Bounds on LiHe₂H⁶⁺ (triangle with a long tail, R = 1.25 bohr) carried over from other molecules

Two electrons move in the continuum around fixed nuclei: He(1), He(2) and Li form an equilateral triangle of side R, and H is a distance 2R beyond Li, on the line from the triangle's centre, where R = 1.25. In atomic units Ĥ = h₁ + h₂ + 1/r₁₂, with h = −∇²/2 − 2/r_He(1) − 2/r_He(2) − 3/r_Li − 1/r_H. Energies omit the nuclear repulsion, 4/1.25 + 2·6/1.25 + 3/2.5 + 2·2/3.637 ≈ 15.100. The point group is C2v, with He(1) at (0, 0.63, −0.85), He(2) at (0, −0.63, −0.85), Li at (0, 0, 0.23) and H at (0, 0, 2.73). How well do certified results for other charges and sizes bound the energy E of its lowest singlet and triplet, with no new integral?

Bounds are rounded outwards (lower ones down, upper ones up), with L/κ and its weighted sum rounded down and the cost of missing charge up. Percentages come from the printed numbers.

Let another molecule have the certified lower bound L, and fit on some of these centres when enlarged κ times. Scaling gives κT − ΣZ/r + 1/r₁₂ ≥ L/κ with its charges Z, where T is the kinetic energy. Averaging over equivalent placings shares those charges out. From a library of solved molecules of comparable charge and size, a linear program picks some, with weights w that use no more repulsion than Ĥ has (Σw ≤ 1), and leave a share t = 1 − Σwκ ≥ 0 of T. If charges totalling z are missing once w is rounded down, they and tT are bounded like a hydrogenic atom, which costs z²/t for singlets and 5z²/(8t) for triplets. Then E is at least Σ wL/κ less that cost. Each row names a molecule, its charges and the centres that it is put on, and κ is the first two centres' distance here over that in the molecule (rounded up if irrational).

singlets of diatomics | L | κ | Z at He(1) | Z at Li | Z at H | L/κ | w
Li₂⁴⁺ (3, 3) on He(1), Li | −11.539 | 1.25/2 = 0.625 | 1.5 | 3 | 0 | −18.463 | 0.193
Li₂⁴⁺ (3, 3) on Li, H | −10.670 | 2.5/3 = 5/6 | 0 | 3 | 3 | −12.804 | 0.29
Be₂⁶⁺ (4, 4) on Li, H | −18.805 | 2.5/2.5 = 1 | 0 | 4 | 4 | −18.805 | 0.032
B₂⁸⁺ (5, 5) on He(1), He(2) | −34.558 | 1.25/1 = 1.25 | 5 | 0 | 0 | −27.647 | 0.2
B₂⁸⁺ (5, 5) on He(1), Li | −34.558 | 1.25/1 = 1.25 | 2.5 | 5 | 0 | −27.647 | 0.283
weighted sum |  | 23953/24000 | 1.997 | 2.992 | 0.998 | −21.2318 | 0.998

With z = 2·0.003 + 0.008 + 0.002 and t = 47/24000, E ≥ −21.2318 − 0.1308 = −21.3626.

singlets of up to three centres | L | κ | Z at He(1) | Z at Li | Z at H | L/κ | w
C₂¹⁰⁺ (6, 6) on Li, H | −44.857 | 2.5/1.25 = 2 | 0 | 6 | 6 | −22.429 | 0.166
He₃⁴⁺ (2, 2, 2) on He(1), He(2), Li | −8.049 | 1.25/2 = 0.625 | 2 | 2 | 0 | −12.879 | 0.646
Li₃⁷⁺ (3, 3, 3) on He(1), He(2), Li | −17.318 | 1.25/1.5 = 5/6 | 3 | 3 | 0 | −20.782 | 0.04
Be₃¹⁰⁺ (4, 4, 4) on He(1), He(2), Li | −38.735 | 1.25/0.8 = 1.5625 | 4 | 4 | 0 | −24.791 | 0.146
weighted sum |  | 23933/24000 | 1.996 | 2.992 | 0.996 | −16.4939 | 0.998

With z = 2·0.004 + 0.008 + 0.004 and t = 67/24000, E ≥ −16.4939 − 0.1433 = −16.6372.

singlets of up to four centres | L | κ | Z at He(1) | Z at Li | Z at H | L/κ | w
He₂H₂⁴⁺ (1, 1, 2, 2) on He(1), He(2), Li, H | −7.007 | 1.25/1.5 = 5/6 | 1 | 2 | 2 | −8.409 | 13/47
Li₂H₂⁶⁺ (1, 1, 3, 3) on He(1), He(2), Li, H | −13.182 | 1.25/1.25 = 1 | 1 | 3 | 3 | −13.182 | 7/47
Li₃⁷⁺ (3, 3, 3) on He(1), He(2), Li | −17.318 | 1.25/1.5 = 5/6 | 3 | 3 | 0 | −20.782 | 14/47
BeHe₂⁶⁺ (4, 2, 2) on Li, He(1), He(2) | −22.048 | 1.25/1 = 1.25 | 2 | 4 | 0 | −17.639 | 9/47
Be₂Li⁹⁺ (4, 4, 3) on He(1), Li, He(2) | −34.917 | 1.25/0.8 = 1.5625 | 3.5 | 4 | 0 | −22.347 | 4/47
weighted sum |  | 1 | 2 | 3 | 1 | −15.7592 | 1

No charge is missing, so E ≥ −15.7592. From above, the library's best singlet trial function for this shape, that of LiHeH₂⁵⁺ (1, 1, 3, 2) on He(1), He(2), Li, H, with κ = 1, has T ≤ 7.257, 1/r₁₂ ≤ 1.557 and Σ1/r ≥ 1.691 at He(1)/He(2), 5.332 at Li and 0.780 at H, so E ≤ 7.257 + (1.557 − 4·1.691 − 3·5.332 − 0.780) ≤ −14.726.

triplets of diatomics | L | κ | Z at He(1) | Z at Li | Z at H | L/κ | w
Be₂⁶⁺ (4, 4) on Li, H | −18.805 | 2.5/2.5 = 1 | 0 | 4 | 4 | −18.805 | 0.25
B₂⁸⁺ (5, 5) on He(1), He(2) | −34.001 | 1.25/1 = 1.25 | 5 | 0 | 0 | −27.201 | 0.2
B₂⁸⁺ (5, 5) on He(1), Li | −34.001 | 1.25/1 = 1.25 | 2.5 | 5 | 0 | −27.201 | 0.4
weighted sum |  | 1 | 2 | 3 | 1 | −21.0219 | 0.85

No charge is missing, so E ≥ −21.0219.

triplets of up to three centres | L | κ | Z at He(1) | Z at Li | Z at H | L/κ | w
C₂¹⁰⁺ (6, 6) on Li, H | −44.837 | 2.5/1.25 = 2 | 0 | 6 | 6 | −22.419 | 0.166
He₃⁴⁺ (2, 2, 2) on He(1), He(2), Li | −7.643 | 1.25/2 = 0.625 | 2 | 2 | 0 | −12.229 | 0.646
Li₃⁷⁺ (3, 3, 3) on He(1), He(2), Li | −16.639 | 1.25/1.5 = 5/6 | 3 | 3 | 0 | −19.967 | 0.04
Be₃¹⁰⁺ (4, 4, 4) on He(1), He(2), Li | −35.182 | 1.25/0.8 = 1.5625 | 4 | 4 | 0 | −22.517 | 0.146
weighted sum |  | 23933/24000 | 1.996 | 2.992 | 0.996 | −15.7077 | 0.998

With z = 2·0.004 + 0.008 + 0.004 and t = 67/24000, E ≥ −15.7077 − 0.0896 = −15.7973.

triplets of up to four centres | L | κ | Z at He(1) | Z at Li | Z at H | L/κ | w
LiH₃⁴⁺ (1, 1, 3, 1) on He(1), He(2), Li, H | −8.762 | 1.25/1.5 = 5/6 | 1 | 3 | 1 | −10.515 | 0.5
He₄⁶⁺ (2, 2, 2, 2) on He(1), He(2), Li, H | −10.853 | 1.25/1.25 = 1 | 2 | 2 | 2 | −10.853 | 0.25
Be₃¹⁰⁺ (4, 4, 4) on He(1), He(2), Li | −35.182 | 1.25/0.8 = 1.5625 | 4 | 4 | 0 | −22.517 | 0.148
Be₃¹⁰⁺ (4, 4, 4) on He(1), He(2), Li | −28.469 | 1.25/1.25 = 1 | 4 | 4 | 0 | −28.469 | 0.101
weighted sum |  | 11987/12000 | 1.996 | 2.996 | 1 | −14.1787 | 0.999

With z = 2·0.004 + 0.004 and t = 13/12000, E ≥ −14.1787 − 0.0831 = −14.2618. From above, the library's best triplet trial function for this shape, that of LiH₃⁴⁺ (1, 1, 3, 1) on He(1), He(2), Li, H, with κ = 5/6, has T ≤ 6.028, 1/r₁₂ ≤ 0.671 and Σ1/r ≥ 1.767 at He(1)/He(2), 3.783 at Li and 0.572 at H, so E ≤ 6.028/(5/6)² + (0.671 − 4·1.767 − 3·3.783 − 0.572)/(5/6) ≤ −13.301.

Solving this system directly shows the losses. In brackets is each bound's distance from the direct upper bound, relative to the ionization energy (the ion's ground energy, from a separate trial function, less this level's upper bound: −8.287 + 15.061 = 6.774 for ¹A₁, −8.287 + 13.680 = 5.393 for ³A₁):

spin | direct enclosure | direct, without electron repulsion | carried lower bounds | carried upper bound
singlet | [−15.0613417, −15.0612959] | −16.582 (22%) | −21.3626 (93%), −16.6372 (23%), −15.7592 (10%) | −14.726 (4.9%)
triplet | [−13.6802480, −13.6802115] | −14.508 (15%) | −21.0219 (136%), −15.7973 (39%), −14.2618 (11%) | −13.301 (7.0%)

The carried bounds alone put the triplet at least 0.4642 above the singlet.